Bounds on the spin states of ions of spin 1/2 and 1 joined by two ligands at 90°

The cluster has seven orbitals and 11 electrons, with model parameters in eV:
- ion A: orbital d₁ at ε = −5; U = 8
- ligands L and M: orbitals x and y at ε = −6; U = 3, J = 0.6
- ion B: orbitals d₁ and d₂ at ε = −11; U = 8, J = 1
Each atom has Σ εᵢnᵢ + U Σ nᵢ↑nᵢ↓, plus Kanamori's (U − 5J/2)nᵢnⱼ − 2J Sᵢ·Sⱼ + J(c†ᵢ↑c†ᵢ↓cⱼ↓cⱼ↑ + h.c.) for each pair of its orbitals. The hopping −t Σσ (c†ᵢσ cⱼσ + h.c.) has t = 0.42 for A(d₁)–L(x), A(d₁)–L(y), B(d₁)–L(y), A(d₁)–M(x), A(d₁)–M(y) and B(d₁)–M(y); t = −0.42 for B(d₁)–L(x) and B(d₁)–M(x); t = −0.1 for A(d₁)–B(d₁).

E(S) is this finite model's lowest energy with total spin S, measured from −46 eV, the rounded minimum without hopping. Which spin is lowest, and how much of the Hilbert space does a proof need?

Bounds are rounded outwards (lower ones down, upper ones up, after a tiny safety margin that can shift even round values). Unless stated otherwise, differences and percentages come from the printed numbers.

Write n(s) for an atom with n electrons and spin s. The atomic multiplets used below are
- A: 0(0) at 0; 1(1/2) at −5; 2(0) at −2
- L and M: 2(1) at −10.8; 2(0) at −9.6 and −8.4; 3(1/2) at −12; 4(0) at −12
- B: 1(1/2) at −11; 2(1) at −17; 2(0) at −15; 3(1/2) at −14

Sort the states of spin S into classes by the multiplet on each atom, merging classes that differ by a symmetry of the bond pattern. If a state's parts have lengths xₖ, then ⟨H⟩ ≥ Σ fₖxₖ² − 2Σ τₖₗxₖxₗ, where fₖ is class k's atomic energy and τₖₗ, for l < k, is the norm of the hopping between two classes. So this comparison matrix's lowest eigenvalue bounds E(S) from below. H also conserves the parity of the electron count in each of {A(d₁), L(x), L(y), M(x), M(y), B(d₁)} and B(d₂), so each parity sector can have its own matrix, and E(S) is at least the least of their bounds. Numerically a lowest state lies in (even, odd) for S = 1/2 and 3/2. There the matrix has 11 classes for S = 1/2 and five classes for S = 3/2.

class | A L M B | f | τ to earlier rows, S = 1/2 | τ to earlier rows, S = 3/2 | x² at the bound, S = 1/2 | true weight
1 | 1(1/2) 4(0) 4(0) 2(1) | 0 | – | – | 0.809 | 0.878
2 | 1(1/2) 4(0) 4(0) 2(0) | 2 | – | no such state | 0.014 | <10⁻⁵
3 | 1(1/2) 4(0) 3(1/2) 3(1/2) | 3 | 0.840 to 1, 0.840 to 2 | 0.840 to 1 | 0.092 | 0.059
4 | 2(0) 4(0) 3(1/2) 2(1) | 3 | 0.840 to 1, 0.100 to 3 | 0.840 to 1, 0.100 to 3 | 0.069 | 0.059
5 | 2(0) 4(0) 3(1/2) 2(0) | 5 | 0.840 to 2, 0.100 to 3 | no such state | 0.002 | 0.00003
6 | 2(0) 3(1/2) 3(1/2) 3(1/2) | 6 | 0.840 to 3, 0.727 to 4, 0.727 to 5 | 0.840 to 3, 0.840 to 4 | 0.006 | 0.002
7 | 2(0) 4(0) 2(1) 3(1/2) | 7.2 | 0.594 to 3, 0.297 to 4, 0.514 to 5 | 0.594 to 3, 0.594 to 4 | 0.001 | 0.0004
8 | 0(0) 4(0) 4(0) 3(1/2) | 8 | 0.122 to 1, 0.0707 to 2, 1.19 to 3 | no such state | 0.003 | 0.0002
9 | 2(0) 4(0) 2(0) 3(1/2) | 8.4 | 0.594 to 3, 0.514 to 4, 0.297 to 5 | no such state | 0.001 | 0.0008
10 | 2(0) 4(0) 4(0) 1(1/2) | 9 | 0.122 to 1, 0.0707 to 2, 1.03 to 4, 0.594 to 5 | no such state | 0.002 | 0.0002
11 | 2(0) 4(0) 2(0) 3(1/2) | 9.6 | 0.594 to 3, 0.514 to 4, 0.297 to 5 | no such state | 0.001 | <10⁻⁵

With their entries unrounded, the matrices' lowest eigenvalues are at least −0.5426 and −0.4624. Next, keep all states below a cut in f. Alone they give an upper bound. Keeping their coupling to the rest, whose own block is replaced by floors from its comparison matrix, gives a lower bound. For S = 1/2 the cuts keep 1, 3, 32 and 72 of 112 states. The last row is a verified diagonalization, and the others took 0.3 s in all.

method | E(1/2) | E(3/2)
classes by charge alone | ≥ −0.7488 | ≥ −0.4695
classes by multiplet | ≥ −0.5833 | ≥ −0.4695
classes by multiplet and parity | ≥ −0.5426 | ≥ −0.4624
cut at 1 eV | [−0.543, 0.001] | [−0.463, 0.001]
cut at 3 eV | [−0.543, 0.001] | [−0.463, 0.001]
cut at 6 eV | [−0.4391, −0.4136] | [−0.4367, −0.4137]
cut at 10 eV | [−0.4391, −0.4390] | [−0.4367, −0.4366]
all states | [−0.43902, −0.43901] | [−0.43667, −0.43666]

For S = 1/2 the multiplet bound in the sector shown misses the last row's upper end by 0.10359 eV, or 24% of |E(1/2)|, which measures the gain from hopping. Making the true state's couplings between classes all negative accounts for <0.1% of the unrounded slack; that part is interference around loops of classes. The ground state is a doublet, and the quartet is 2.34 to 2.36 meV higher. Given its upper bound, the rows down to the cut at 6 eV already exclude the other spin shown.

With every hopping scaled, the bound by multiplet and parity and a numerical eigenvector give these brackets.

factor | E(1/2) | E(3/2) | width/|E(1/2)|
0.25 | [−0.03031, −0.02946] | [−0.02956, −0.02924] | 2.9%
0.5 | [−0.1253, −0.1160] | [−0.1182, −0.1152] | 8.0%
1.5 | [−1.292, −0.915] | [−0.994, −0.912] | 41%
2 | [−2.303, −1.497] | [−1.659, −1.492] | 54%